Vibrational levels v = 0 to 7 of ¹¹B¹⁰B⁻

The ⁴Σ⁻ state of ¹¹B¹⁰B⁻, not rotating and with electron spin ignored, is modelled in cm⁻¹ on the whole line by

H = −9.291 d²/dx² + V, V = 29080y² + 800y³ + 800y⁴ − 600y⁵, y = 1 − e⁻ˣ < 1.

Here x = 1.7(r − 1.615) for a bond length r in Å, and the reduced mass 5.2438 u gives the kinetic coefficient K = 9.291. V was fitted to B3LYP/def2-TZVPPD energies from 1.35 to 2.10 Å (rms error 6 cm⁻¹ about its unrounded minimum) and made to keep a single well outside that range; the rounded numbers define H.

Enclose the eigenvalues E₀ < … < E₇. Could a single Morse curve have these 8 levels? All claims are about this model, not about experiment.

Bounds, including derived ones and any figure marked "at least", are rounded outwards (lower ones down, upper ones up). Unless stated otherwise, widths and differences come from the printed numbers.

A lower bound on E₇ from a trial function needs one on E₈ first. The Morse curve M = 29300(y + 0.002)² − 33 lies under V, since V − M ≈ 32.88 − 117.2y − 220y² + 800y³ + 800y⁴ − 600y⁵ is never negative for y ≤ 1 (Sturm's theorem). Its levels, 1045.593(v + ½) − 9.291(v + ½)² − 33, are lower bounds by the min–max principle: E₀ ≥ 487.4, E₁ ≥ 1514.4, E₂ ≥ 2522.9, E₃ ≥ 3512.7, E₄ ≥ 4484.0, E₅ ≥ 5436.7, E₆ ≥ 6370.8, E₇ ≥ 7286.3 and E₈ ≥ 8183.2.

As trial functions take φ_v = exp(−(55.77 − v)x − 56.17e⁻ˣ) L_v^(111.54 − 2v)(112.34e⁻ˣ), with L a Laguerre polynomial. They are the eigenfunctions of a Morse curve close to 29314(y + 0.00178)², and their mean energies ε and variances σ² are rational. Kato's inequalities, ε − σ²/(β − ε) ≤ E_v ≤ ε + σ²/(ε − α) for E_(v−1) ≤ α < ε < β ≤ E_(v+1), pass each level's best bound so far to its neighbour. Going down, the first step is 7311.7291 − 276.93/(8183.2 − 7311.7291) for E₇. Going up from E₀ ≤ 517.787, the first step is 1540.2135 + 163.07/1022.4265 for E₁.

v | ε | σ² | lower | upper
0 | 517.7861 | 70.90 | 517.716 | 517.787
1 | 1540.2135 | 163.07 | 1540.051 | 1540.374
2 | 2545.4698 | 180.37 | 2545.287 | 2545.650
3 | 3533.4823 | 158.66 | 3533.318 | 3533.643
4 | 4504.1808 | 130.28 | 4504.044 | 4504.316
5 | 5457.4977 | 124.08 | 5457.365 | 5457.628
6 | 6393.3681 | 165.56 | 6393.187 | 6393.545
7 | 7311.7291 | 276.93 | 7311.411 | 7312.031

Lehmann's method uses all functions at once: if (H − λ)(H − 8183.2) is negative on a j-dimensional space, at least j levels lie between λ and 8183.2, and as at most 8 lie below that, E_(8−j) > λ. Take exp(−(48.77 + k)x − 56.17e⁻ˣ) for k = 0, …, N − 1, which span φ₀ to φ₇ at N = 8. With Ritz values from above, the widths for some of the levels, in parts per million of the fundamental (1022 cm⁻¹), are as follows. The first row is the table above, and the others are taken before rounding. Only the first row's time includes optimizing the exponents.

functions | E₀ | E₁ | E₃ | E₅ | E₆ | E₇ | time
one each | 69 | 320 | 320 | 260 | 350 | 610 | 700 ms
N = 8 | <0.001 | 0.0021 | 0.20 | 29 | 60 | 230 | 9 ms
N = 12 | <0.001 | <0.001 | <0.001 | <0.001 | 0.012 | 2.6 | 10 ms
N = 16 | <0.001 | <0.001 | <0.001 | <0.001 | <0.001 | <0.001 | 20 ms

For v = 2, 3 and 4, ε is provably below E_v (by up to 0.015), so the mean alone would have been a false upper bound. The best of these enclosures for ¹¹B¹⁰B⁻, rounded outwards, are:

v | E_v | E_v − 2E_(v−1) + E_(v−2)
0 | [517.7200, 517.7201] | –
1 | [1540.1908, 1540.1909] | –
2 | [2545.4738, 2545.4739] | [−17.1880, −17.1876]
3 | [3533.4970, 3533.4971] | [−17.2600, −17.2596]
4 | [4504.1912, 4504.1913] | [−17.3292, −17.3288]
5 | [5457.4894, 5457.4895] | [−17.3962, −17.3958]
6 | [6393.3272, 6393.3273] | [−17.4606, −17.4602]
7 | [7311.6426, 7311.6427] | [−17.5226, −17.5222]

A Morse spectrum has equal second differences, so these levels are not one. Extrapolating it from the lowest three gives 21E₂ − 35E₁ + 15E₀ for v = 7. That lies in [7314.0683, 7314.0754], and is too high by at least 2.4 cm⁻¹.

Gaps and ratios use the printed bounds unless stated. Intermediate decimals and uncertified values are each rounded from full precision.